A rational local energy for a cosh-type well in four-dimensional hyperbolic space

(a) A particle in four-dimensional hyperbolic space of curvature −1 has H = −∇² + V with V = (1/2) cosh²r − 2 sech⁶r (ħ²/2m = 1), where r is the distance from a fixed point. E₀ is its lowest energy. Bound E₀ by Barta's inequality, with a polynomial factor in the positive function, and by a trial state.
(b) As in (a), with V = (1/2) cosh²r − 6 sech⁶r.
(c) As in (a), with V = (1/2) cosh²r − 10 sech⁶r.

Bounds are rounded outwards (lower ones down, upper ones up). Gaps and percentages come from the rounded numbers as printed.

(a) The ground state has no node, so work among radial states. Here ∇²ψ = ψ″ + 3ψ′ coth r, with weight sinh³r. Put y = sech²r ∈ (0, 1], so that y′ = −2y tanh r, tanh²r = 1 − y and V = 1/(2y) − 2y³.

If ψ > 0 and U = Hψ/ψ, the energy of any gψ is ∫ψ²(g′² + Ug²) with the same weight, so E₀ ≥ inf U.

Take ψ = φ = sech²r. Then
  ψ′/φ = −2 tanh r
  ∇²ψ/φ = −2 − 6y
  U = 1/(2y) + 2 + 6y − 2y³
  y(U − 16/3) = 1/2 − 10y/3 + 6y² − 2y⁴ = (y − 1/3)²(1 − y)(10/3 + 2y) + 2(y − 13/54)² + 10/729 ≥ 0
so E₀ ≥ 16/3 > 5.33.

Take ψ = (1 − y + y²/2)φ with φ = sech³r. It is positive, as 1 − y + y²/2 = (1/2)(y − 1)² + 1/2. Then
  ψ′/φ = (−3 + 5y − 7y²/2) tanh r
  ∇²ψ/φ = −22y + 44y² − 28y³
  U = (1/(2y) − 1/2 + 89y/4 − 44y² + 26y³ + 2y⁴ − y⁵)/(1 − y + y²/2)
  y(2 − 2y + y²)(U − 71/12) = 1 − 77y/6 + 169y²/3 − 1127y³/12 + 52y⁴ + 4y⁵ − 2y⁶ = (y − 1/5)²[(y − 2/3)²[(1 − y)(22/15 + 2y) + 4012/75] + 221/500 + 4621y/13500] + 197/37500 + 277y/12500 + y²/4 ≥ 0
so E₀ ≥ 71/12 > 5.91.

Upper bound. The mean energy of any trial state is at least E₀. The state ψ = (sech r)^a has ⟨yⁿ⁺¹⟩/⟨yⁿ⟩ = (2a + 2n − 3)/(2a + 2n + 1), and kinetic energy 4a²/(2a + 1). So ⟨H⟩ = 4a²/(2a + 1) + (2a − 1)/(2(2a − 5)) − 2(2a − 1)(2a − 3)/((2a + 3)(2a + 5)), which has a minimum near a = 3.25, and a = 3 gives E₀ ≤ 36/7 + 5/2 − 10/33 = 3391/462 < 7.34.

A more flexible state does better. Take ψ = (1 − y/2)φ with φ = (sech r)^(7/2), so that ψ′/φ = (11y/4 − 7/2) tanh r. Averaging over the normalized φ², ⟨yⁿ⁺¹⟩/⟨yⁿ⟩ = (n + 2)/(n + 4), so ⟨1/y⟩ = 3, ⟨y⟩ = 1/2, ⟨y²⟩ = 3/10, ⟨y³⟩ = 1/5, ⟨y⁴⟩ = 1/7 and ⟨y⁵⟩ = 3/28. Then
  norm = ⟨1 − y + y²/4⟩ = 1 − 1/2 + 3/40 = 23/40
  kinetic = ⟨49/4 − 63y/2 + 429y²/16 − 121y³/16⟩ = 49/4 − 63/4 + 1287/160 − 121/80 = 97/32
  potential = ⟨1/(2y) − 1/2 + y/8 − 2y³ + 2y⁴ − y⁵/2⟩ = 3/2 − 1/2 + 1/16 − 2/5 + 2/7 − 3/56 = 501/560
and E₀ ≤ (97/32 + 501/560)/(23/40) = 4397/644 < 6.83.

So 5.91 ≤ E₀ ≤ 6.83, a gap of 11% of the zero-point energy (8.07). Numerically (uncertified) E₀ ≈ 6.570. On the same scale the lower bounds 5.33 and 5.91 miss it by 15% and 8.2%, and the upper bounds 7.34 and 6.83 by 9.5% and 3.2%.

(b) Put y = sech²r ∈ (0, 1], so that y′ = −2y tanh r, tanh²r = 1 − y and V = 1/(2y) − 6y³.

Take ψ = φ = (sech r)^(14/5). Then
  ψ′/φ = −(14/5) tanh r
  ∇²ψ/φ = −14/25 − 266y/25
  U = 1/(2y) + 14/25 + 266y/25 − 6y³
  y(U − 5) = 1/2 − 111y/25 + 266y²/25 − 6y⁴ = (y − 1/5)²[(1 − y)(42/5 + 6y) + 451/1750] + (2209/1750)(y − 82/235)² ≥ 0
so E₀ ≥ 5.

Take ψ = (1 − 4y/5 + y²/2)φ with φ = (sech r)^(29/10). Then
  ψ′/φ = (−29/10 + 98y/25 − 69y²/20) tanh r
  ∇²ψ/φ = −29/100 − 9379y/500 + 36583y²/1000 − 5451y³/200
  U = (1/(2y) − 11/100 + 2376y/125 − 36583y²/1000 + 4251y³/200 + 24y⁴/5 − 3y⁵)/(1 − 4y/5 + y²/2)
  y(10 − 8y + 5y²)(U − 28/5) = 5 − 571y/10 + 5872y²/25 − 39383y³/100 + 4251y⁴/20 + 48y⁵ − 30y⁶ = (y − 3/5)²[(y − 1/4)²[(1 − y)(33 + 30y) + 1385/8] + 32(y − 3/20)² + 171/640] + 17/2500 + 17y/100 ≥ 0
so E₀ ≥ 28/5 = 5.6.

Upper bound. The state ψ = (sech r)^a has ⟨yⁿ⁺¹⟩/⟨yⁿ⟩ = (2a + 2n − 3)/(2a + 2n + 1), and kinetic energy 4a²/(2a + 1). So ⟨H⟩ = 4a²/(2a + 1) + (2a − 1)/(2(2a − 5)) − 6(2a − 1)(2a − 3)/((2a + 3)(2a + 5)), which has a minimum near a = 3.35, and a = 7/2 gives E₀ ≤ 49/8 + 3/2 − 6/5 = 257/40 < 6.43.

A more flexible state does better. Take ψ = (1 − y/2)φ with φ = (sech r)^(7/2), so that ψ′/φ = (11y/4 − 7/2) tanh r. Averaging over the normalized φ², ⟨yⁿ⁺¹⟩/⟨yⁿ⟩ = (n + 2)/(n + 4), so ⟨1/y⟩ = 3, ⟨y⟩ = 1/2, ⟨y²⟩ = 3/10, ⟨y³⟩ = 1/5, ⟨y⁴⟩ = 1/7 and ⟨y⁵⟩ = 3/28. Then
  norm = ⟨1 − y + y²/4⟩ = 1 − 1/2 + 3/40 = 23/40
  kinetic = ⟨49/4 − 63y/2 + 429y²/16 − 121y³/16⟩ = 49/4 − 63/4 + 1287/160 − 121/80 = 97/32
  potential = ⟨1/(2y) − 1/2 + y/8 − 6y³ + 6y⁴ − 3y⁵/2⟩ = 3/2 − 1/2 + 1/16 − 6/5 + 6/7 − 9/56 = 313/560
and E₀ ≤ (97/32 + 313/560)/(23/40) = 4021/644 < 6.25.

So 5.60 ≤ E₀ ≤ 6.25, a gap of 5.6% of the zero-point energy (11.6). Numerically (uncertified) E₀ ≈ 6.078. On the same scale the lower bounds 5.00 and 5.60 miss it by 9.3% and 4.1%, and the upper bounds 6.43 and 6.25 by 3.0% and 1.5%.

(c) Put y = sech²r ∈ (0, 1], so that y′ = −2y tanh r, tanh²r = 1 − y and V = 1/(2y) − 10y³.

Take ψ = φ = (sech r)^(7/2). Then
  ψ′/φ = −(7/2) tanh r
  ∇²ψ/φ = 7/4 − 63y/4
  U = 1/(2y) − 7/4 + 63y/4 − 10y³
  y(U − 11/3) = 1/2 − 65y/12 + 63y²/4 − 10y⁴ = (y − 1/6)²[(1 − y)(40/3 + 10y) + 551/1260] + (361/315)(y − 73/228)² ≥ 0
so E₀ ≥ 11/3 > 3.66.

Take ψ = (1 + y)φ with φ = (sech r)^(5/2). Then
  ψ′/φ = (−5/2 − 9y/2) tanh r
  ∇²ψ/φ = −5/4 − 2y − 99y²/4
  U = (1/(2y) + 7/4 + 2y + 99y²/4 − 10y³ − 10y⁴)/(1 + y)
  y(1 + y)(U − 35/8) = 1/2 − 21y/8 − 19y²/8 + 99y³/4 − 10y⁴ − 10y⁵ = (y − 1/4)²[(1 − y)(57/8 + 25y + 10y²) + 3/8] + 1/32 + y/128 ≥ 0
so E₀ ≥ 35/8 > 4.37.

Take ψ = (1 − 3y/5 + y²/2)φ with φ = sech³r. Then
  ψ′/φ = (−3 + 3y − 7y²/2) tanh r
  ∇²ψ/φ = −18y + 32y² − 28y³
  U = (1/(2y) − 3/10 + 73y/4 − 32y² + 18y³ + 6y⁴ − 5y⁵)/(1 − 3y/5 + y²/2)
  y(10 − 6y + 5y²)(U − 41/8) = 5 − 217y/4 + 853y²/4 − 2765y³/8 + 180y⁴ + 60y⁵ − 50y⁶ = (y − 1/4)²[(y − 2/3)²[(1 − y)(245/3 + 50y) + 1991/24] + 16(y − 47/108)² + 97133/171315] + (5929/30080)(y − 78/77)² ≥ 0
so E₀ ≥ 41/8 > 5.12.

Upper bound. The state ψ = (sech r)^a has ⟨yⁿ⁺¹⟩/⟨yⁿ⟩ = (2a + 2n − 3)/(2a + 2n + 1), and kinetic energy 4a²/(2a + 1). So ⟨H⟩ = 4a²/(2a + 1) + (2a − 1)/(2(2a − 5)) − 10(2a − 1)(2a − 3)/((2a + 3)(2a + 5)), which has a minimum near a = 3.48, and a = 7/2 gives E₀ ≤ 49/8 + 3/2 − 2 = 45/8 < 5.63.

So 5.12 ≤ E₀ ≤ 5.63, a gap of 3.4% of the zero-point energy (15.0). Numerically (uncertified) E₀ ≈ 5.472. On the same scale the lower bounds 3.66, 4.37 and 5.12 miss it by 12%, 7.3% and 2.3%, and the upper by 1.1%.